Lowest energy at 6 flux quanta per cell in a hexagonal lattice with plane group p3

A spinless charge in the infinite plane has H = (−i∇ − A)² + V, with

V = 0.3 C₁ + 0.2 C₂ − 0.1 C₃
C₁ = sin x − sin y − sin(x − y)
C₂ = sin(2x − y) − sin(x − 2y) − sin(x + y)
C₃ = cos 2x + cos 2y + cos(2x − 2y)

The coordinates are the phases bᵢ·r of the cell's reciprocal basis, so ∇² = ∂x² + ∂x∂y + ∂y², with energies in units of ħ²b₁²/2m. Reciprocal vectors G = (h, j) have integer entries, and |G|² = h² + hj + j². Lengths are in units of 1/b₁. The field B = curl A is uniform, and B times the cell's area is 2π × 6. Bound the bottom E₀ of the spectrum.

Bounds are rounded outwards (lower ones down, upper ones up) unless marked ≈, and the factors exp(−X/2) and √(1 − exp(−X)) below are rounded up. Percentages come from the printed numbers.

The cell's area is 4π²/√0.75, so B ≈ 0.826993, and without V the Landau levels are (2n + 1)B. Term by term V ≥ −(0.3×3 + 0.2×3 + 0.1×3) = −1.8, and subdividing the cell proves V ≥ v = −0.74. Hence E₀ ≥ B + v ≥ 0.086. By the diamagnetic inequality, E₀ is also at least its value with no field, which plane waves put above −0.145. To mix the two, let K = (−i∇ − A)² ≥ B and write H = 0.9K + (0.1K + V). The bracket is at least the bottom of −0.1∇² + V, which plane waves put above −0.481. So E₀ ≥ 0.9B − 0.481 ≥ 0.263, better than either.

Let P project on the lowest Landau level. It turns a wave exp(iG·r) into exp(−X/2) times a unitary, with X = |G|²/2B. These are the waves of V and V²:

wave | G² | sum of coefficients' sizes ≤ | X | exp(−X/2) ≤
C₁ | 1 | 3 | 0.6046 | 0.740
C₂ | 3 | 3 | 1.814 | 0.404
C₃ | 4 | 3 | 2.42 | 0.299
C₄ = cos x + cos y + cos(x − y) | 1 | 3 | 0.6046 | 0.740
C₅ = cos(2x − y) + cos(x − 2y) + cos(x + y) | 3 | 3 | 1.814 | 0.404
C₆ = cos(3x − y) + cos(2x − 3y) + cos(x + 2y) | 7 | 3 | 4.23 | 0.121
C₇ = sin(3x − y) − sin(2x − 3y) − sin(x + 2y) | 7 | 3 | 4.23 | 0.121
C₈ = cos(3x − 2y) + cos(2x + y) + cos(x − 3y) | 7 | 3 | 4.23 | 0.121
C₉ = sin(3x − 2y) − sin(2x + y) − sin(x − 3y) | 7 | 3 | 4.23 | 0.121
C₁₀ = cos 3x + cos 3y + cos(3x − 3y) | 9 | 3 | 5.44 | 0.066
C₁₁ = sin 3x − sin 3y − sin(3x − 3y) | 9 | 3 | 5.44 | 0.066
C₁₂ = cos(4x − 2y) + cos(2x − 4y) + cos(2x + 2y) | 12 | 3 | 7.26 | 0.027
C₁₃ = sin(4x − y) − sin(3x − 4y) − sin(x + 3y) | 13 | 3 | 7.86 | 0.020
C₁₄ = sin(4x − 3y) − sin(3x + y) − sin(x − 4y) | 13 | 3 | 7.86 | 0.020
C₁₅ = cos 4x + cos 4y + cos(4x − 4y) | 16 | 3 | 9.67 | 0.008

So ‖PVP‖ ≤ 0.9×0.74 + 0.6×0.404 + 0.3×0.299 = 0.9981. Each wave leaks out of the level with amplitude √(1 − exp(−X)), so the squared coupling to higher levels is at most (0.9×0.674 + 0.6×0.915 + 0.3×0.955)² ≤ 2.080. It's also at most ‖PV²P‖, and
V² = 0.21 + 0.03 C₁ − 0.035 C₃ − 0.09 C₄ + 0.05 C₅ − 0.06 C₆ + 0.05 C₇ + 0.06 C₈ − 0.01 C₉ + 0.04 C₁₀ − 0.03 C₁₁ − 0.01 C₁₂ − 0.02 C₁₃ − 0.02 C₁₄ + 0.005 C₁₅
makes that at most 0.21 + 0.09×0.74 + 0.105×0.299 + 0.27×0.74 + 0.15×0.404 + 0.18×0.121 + 0.15×0.121 + 0.18×0.121 + 0.03×0.121 + 0.12×0.066 + 0.09×0.066 + 0.03×0.027 + 0.06×0.02 + 0.06×0.02 + 0.015×0.008 ≤ 0.651. The two blocks of H are at least B − 0.9981 ≥ −0.1712 and 3B + v ≥ 1.7409. The 2×2 matrix with that diagonal and squared coupling 0.651 gives E₀ ≥ −0.467, which is no improvement. From above, the level's Gaussian state damps each wave by exp(−X). Centred at (4/3, 2/3)π, where C₁ ≈ −2.60, C₂ ≈ 0 and C₃ ≈ −1.50, it gives E₀ ≤ 0.415.

The unitaries for (1, 0) and (0, 1) commute up to exp(±2πi × 1/6), so they reduce to 6×6 clock and shift matrices, times phases exp(iθ₁) and exp(iθ₂). Now let P keep N levels. At each θ, Ritz's method gives an upper bound. Any E < (2N + 1)B + v is a lower one if no eigenvalue falls below it on subtracting [PV²P − (PVP)²]/[(2N + 1)B + v − E] (Schur). The best state's energy is stationary in θ, so a grid of half-spacing δ misses it by at most ½Σ|V(G)|(|h| + |j|)²δ² ≈ 4.30δ², an allowance that the lower bounds include.

N | (2N + 1)B + v | E₀ ≥ | E₀ ≤ | width/(B − E₀) | allowance for θ | time
1 | 1.74 | 0.334 | 0.395 | 13% | 0.00040 | 1.9 s
2 | 3.39 | 0.360 | 0.371 | 2.4% | 0.00040 | 1.7 s
4 | 6.70 | 0.3644 | 0.3671 | 0.58% | 0.00040 | 2.3 s
8 | 13.32 | 0.36485 | 0.36527 | 0.091% | 0.00040 | 6.9 s

So 0.36485 ≤ E₀ ≤ 0.36527, and the lattice lowers the energy by between 0.46172 and 0.46215. The lowest level's upper bound alone finds 94% of the proved 0.46172. At other fields:

flux quanta | B | E₀ | B − E₀
0 | 0 | [−0.145, −0.144] | [0.144, 0.145]
3 | 0.4135 | [0.070, 0.072] | [0.341, 0.344]
6 | 0.826993 | [0.36485, 0.36527] | [0.46172, 0.46215]
12 | 1.65399 | [1.094, 1.096] | [0.557, 0.560]